Free energy of the spin-½ XXZ model on the bilayer Lieb lattice with two types of bond at T = 6

The infinite bilayer Lieb lattice has sites A to F in each cell (x,y). With a bare letter meaning cell 0, the bonds of type 1 are the translates of A–C, A–C(−1,0), A–E, A–E(0,−1), B–D, B–D(−1,0), B–F, B–F(0,−1), C–D and E–F; those of type 2 are the translates of A–B. Each site has Pauli matrices X, Y, Z, and H is the sum of XᵢXⱼ + YᵢYⱼ + 2 ZᵢZⱼ over bonds of type 1 and (1/2) XᵢXⱼ + (1/2) YᵢYⱼ + ZᵢZⱼ over bonds of type 2. Bound f = −T ln tr e^(−H/T) per site.

Bounds are rounded outwards (lower ones down, upper ones up). Gaps and their scale Δ come from the printed numbers, and Δ is rounded up.

Cover the lattice with copies of a tile of N sites. The product of their Gibbs states gives Nf ≤ −T ln tr e^(−H_tile/T) + ⟨cut bonds⟩ (Gibbs–Bogoliubov). For a lower bound, put bonds related by H's symmetries in one class, and divide each coupling in the tile by the share of its class that the tiles keep. H is then the mean of that tiling's symmetric images, and as f is concave in H, Nf is at least the scaled tile's free energy.

The tile 1 = A, 2 = B, 3 = C, 4 = D, 5 = E, 6 = F has these levels, with Sᶻ = ΣZᵢ/2.
Sᶻ = 0: −16.292, −14.613, (−9 − √33)/2, (−7 − √57)/2, −6.519, −6 (×2), −5, −3.770, (3 − √57)/2, (−9 + √33)/2, −1, 0, (−7 + √57)/2, 3, 3.061, 4, 4.166, (3 + √57)/2, 5.966
Sᶻ = ±1: −10.420, −7.067, (−3 − √105)/2, −6.277, (−1 − √89)/2, −4, −1.080, −0.781, 0.030, 3.146, (−3 + √105)/2, (−1 + √89)/2, 4.758, 6, 6.691
Sᶻ = ±2: on ↑↑↑↑↑↓, ↑↑↑↑↓↑, ↑↑↑↓↑↑, ↑↑↓↑↑↑, ↑↓↑↑↑↑, ↓↑↑↑↑↑, [5, 2, 0, 0, 2, 0; 2, 5, 0, 0, 0, 2; 0, 0, 5, 2, 2, 0; 0, 0, 2, 5, 0, 2; 2, 0, 2, 0, 3, 1; 0, 2, 0, 2, 1, 3] gives (5 − √33)/2, (11 − √41)/2, 3, (5 + √33)/2, 7, (11 + √41)/2
Sᶻ = ±3: 13
With them unrounded, the trace is e^(2.72) + e^(2.44) + 2e^(1.74) + e^(1.23) + e^(1.21) + … ≈ 112.1122, and the cut bonds average zero, so f ≤ −4.7195. Scaling 1–3, 2–4, 1–5, 2–6 by 2 makes the trace e^(4.44) + e^(4.09) + 2e^(3.32) + e^(2.11) + 2e^(2.07) + … ≈ 317.2, so f ≥ −5.7596.

These are the bounds from the tiles found to keep the most squared coupling, with times that leave out that search.
N | bonds kept | f ≥ | f ≤ | time
6 | 7 of 11 | −5.7596 | −4.7195 | 0.02 s
12 | 16 of 22 | −5.4660 | −4.8028 | 2 s

Now order the sites by y, then x, then letter. Give each a shield, a few earlier sites, and let h be its bonds to earlier sites. By strong subadditivity, f is at least the mean over sites of ⟨h⟩ − T[S(site and shield) − S(shield)]. Each term alone is at least −T ln λmax(R), where R is e^(−h/T) traced over the site.
A has the earlier neighbours C(−1,0), E(0,−1), and R has eigenvalues 2.000, 2.287, 2.640 (×2). Its shield then grows by D(−1,0), F(0,−1), E(1,−1).
B has the earlier neighbours A, D(−1,0), F(0,−1), and R has eigenvalues 2.044 (×2), 2.274 (×2), 2.497 (×2), 2.949 (×2). Its shield then grows by F(1,−1), E(1,−1).
C has the earlier neighbour A, and R = 2.190. Its shield then grows by E(1,−1), B, F(1,−1), E(2,−1).
D has the earlier neighbours C, B, and R has eigenvalues 2.000, 2.287, 2.640 (×2). Its shield then grows by F(1,−1), E(1,−1), F(2,−1).
E has the earlier neighbour A, and R = 2.190. Its shield then grows by B, E(−1,0), F(−1,0), E(−2,0).
F has the earlier neighbours E, B, and R has eigenvalues 2.000, 2.287, 2.640 (×2). Its shield then grows by F(−1,0), E(−1,0), F(−2,0).
So −ln(2.640 × 2.949 × 2.190 × 2.640 × 2.190 × 2.640) gives f ≥ −5.57. The Markov entropy decomposition instead minimizes that mean over density matrices that agree wherever their images under H's symmetries overlap, with shields grown to k sites. Its gap to the best tiling's f ≤ −4.8028 is given relative to Δ = 0.943, the most that the best lower bound lets f lie below −T ln 2.
k | unknown averages | f ≥ | gap/Δ | time
1 | 18 | −5.3995 | 63% | 0.5 s
2 | 20 | −5.1842 | 40% | 0.3 s
3 | 83 | −5.1441 | 36% | 0.7 s
4 | 242 | −5.1142 | 33% | 1 s
5 | 1206 | −5.1016 | 32% | 11 s

These are some uncertified averages in the density matrices that attain those bounds, with a dash where none of them holds the sites.
average | k = 1 | k = 2 | k = 5
⟨XX⟩ on A, C | −0.202 | −0.202 | −0.202
⟨ZZ⟩ on A, C | −0.494 | −0.436 | −0.368
⟨XX⟩ on C, D | −0.201 | −0.211 | −0.197
⟨ZZ⟩ on C, D | −0.499 | −0.426 | −0.376
⟨XX⟩ on A, B | −0.155 | −0.119 | −0.098
⟨ZZ⟩ on A, B | −0.483 | −0.404 | −0.288
⟨ZZ⟩ on C(−1,0), E(0,−1) | 0.743 | 0.382 | 0.147
⟨ZZ⟩ on A, D(−1,0) | 0.768 | 0.392 | 0.194
⟨ZZ⟩ on A, E(1,−1) | – | −0.781 | −0.105

With translations as the only lattice symmetry, k = 4 gives −5.1272. For comparison, the high-temperature series −T ln 2 − (41/8)T⁻¹ − (27/8)T⁻² + (609/64)T⁻³ is no bound. It is set beside the bounds on f here.
T | k = 4 ≥ | tiles ≤ | series
24 | −16.856 | −16.790 | −16.854
12 | −8.769 | −8.633 | −8.763
6 | −5.115 | −4.802 | −5.063
3 | −4.053 | −3.322 | −3.810
3/2 | −4.060 | −2.997 | −3.137